A wire with two sharp bends

A hard-walled strip of width 1 has mitred corners. Its centre line comes from infinity, turns 135° left at A, runs 3.5, turns 30° right at B, and goes on for ever. Bound the eigenvalues λₙ of −∇² below the continuum's edge π².

Bounds are rounded outwards (lower ones down, upper ones up), and the sector's radius is rounded down. Gaps and binding energies come from the printed numbers.

A 45° sector of radius 2.613 fits into the outer corner at A, out to the inner corner. The first zero of J₄ is below 7.589, so λ₁ ≤ (7.589/2.613)² ≤ 8.436, which is already below the edge.

Let the two leads start 1/4 beyond the first and last inner corners. Cut each lead off. A hard wall at the cut raises the levels. A Robin wall with the coefficient κ = √(t − ε), where t is that lead's threshold, can only lower any level that lies below the energy ε. With ε at the edge, finite elements (Lehmann–Goerisch from below, Ritz from above) bracket the count:

lead kept, in widths | Robin levels ≥ | hard levels ≤ | count | time
0 | 6.668, 10.00 | 7.367, 10.95 | 1 | 0.2 s
1/2 | 6.917, 9.970 | 7.043, 10.62 | 1 | 0.2 s
3/2 | 6.973, 9.932 | 6.982, 10.27 | 1 | 0.2 s

Putting ε at the level gives the lower bound below, and trial tails that decay at the rate κ give the upper one. Binding is the edge minus the upper bound.

n | κ | lower | upper | binding/edge | gap/binding
1 | 1.7 | 6.97721 | 6.97813 | 29.3% | 0.032%

So exactly one level lies below the edge. By the same method, a lone bend has its lowest level in [9.8597, 9.8599] at 30° and [6.9769, 6.9784] at 135°. So by the upper bounds λ₁ binds 1.00 times as strongly as the sharpest bend alone. The table gives the trial probabilities (uncertified).

n | AB | both ends
1 | 50.0% | 50.0%